Anticommutation bounds for Ising bonds with mixed axes on a 12-site fragment of the face-centred cubic lattice

With Pauli matrices X, Y, Z on 12 sites, H is the sum of
−XᵢXⱼ on i–j = 4–5, 4–9, 8–9
−ZᵢZⱼ on i–j = 1–2, 1–7, 2–7, 2–8, 3–5, 3–9, 4–8, 4–10, 5–9, 5–11, 6–11, 6–12, 8–10, 11–12
Bound its lowest eigenvalue E₀.

Bounds, including those on the stars' eigenvalues, are rounded outwards (lower ones down, upper ones up). Percentages come from the printed bounds.

The 17 terms alone give E₀ ≥ −17×1 = −17. If strings P anticommute in pairs, (Σ cP)² = Σ c². Split H into such groups, and add up their minima:
  −X₄X₅ − Z₃Z₅ ≥ −√2
  −X₄X₉ − Z₄Z₈ ≥ −√2
  −X₈X₉ − Z₂Z₈ ≥ −√2
  the 11 terms left, one by one, ≥ −11
So E₀ ≥ −3×√2 − 11×1 ≥ −15.243.

Halving some terms between two groups does better:
  −0.5X₄X₅ − Z₃Z₅ ≥ −√1.25
  −0.5X₄X₅ − Z₅Z₁₁ ≥ −√1.25
  −0.5X₄X₉ − Z₄Z₈ ≥ −√1.25
  −0.5X₄X₉ − Z₅Z₉ ≥ −√1.25
  −0.5X₈X₉ − Z₃Z₉ ≥ −√1.25
  −0.5X₈X₉ − Z₈Z₁₀ ≥ −√1.25
  the 8 terms left, one by one, ≥ −8
So E₀ ≥ −6×√1.25 − 8×1 ≥ −14.709.

Or split H into stars, each with half of each of one site's bonds. Their lowest eigenvalues are at least −1 for {1,3,6,7,10,12}, −1.5 for {2,11}, −1.415 for {4,9} and −1.582 for {5,8}, so E₀ ≥ −14.994.

From above, take a stabilizer state with Z₁Z₂ = Z₁Z₇ = Z₂Z₈ = Z₃Z₅ = Z₃Z₉ = Z₄Z₈ = Z₄Z₁₀ = Z₅Z₁₁ = Z₆Z₁₁ = Z₆Z₁₂ = +1. Then Z₂Z₇ = Z₁Z₂·Z₁Z₇ = +1, Z₅Z₉ = Z₃Z₅·Z₃Z₉ = +1, Z₈Z₁₀ = Z₄Z₈·Z₄Z₁₀ = +1 and Z₁₁Z₁₂ = Z₆Z₁₁·Z₆Z₁₂ = +1. The other 3 terms average 0, as each anticommutes with one of these (X₄X₅ with Z₃Z₅, X₄X₉ with Z₃Z₉, X₈X₉ with Z₂Z₈). So E₀ ≤ −14×1 = −14.

A Lanczos vector on 4096 states certifies E₀ ≤ −14.33321. Relative to that upper bound, the groups are 2.6% off, the stars 4.6% and the stabilizer state 2.3%. A moment bound minimizes ⟨H⟩ requiring only ⟨O†O⟩ ≥ 0, for O in the span of 1 and:
  the 36 single Paulis (16 moments after symmetry): no gain over −17
  the 17 terms, knowing only which anticommute (Lovász): E₀ ≥ −14.545, 1.5% off
  the terms, with their true products (53 moments): E₀ ≥ −14.454, 0.84% off
  + all strings on a site or bond (95 moments, 0.1 s): E₀ ≥ −14.3389, 0.040% off
  + products of touching terms (147 moments, 0.1 s): E₀ ≥ −14.33322, <0.001% off
  + products of any two terms (470 moments, 0.9 s): E₀ ≥ −14.33322, <0.001% off

Uncertified means of each type of term:
term | Lovász | last relaxation | a ground state
XX | 0.351 | 0.227 | 0.227
ZZ | 0.963 | 0.975 | 0.975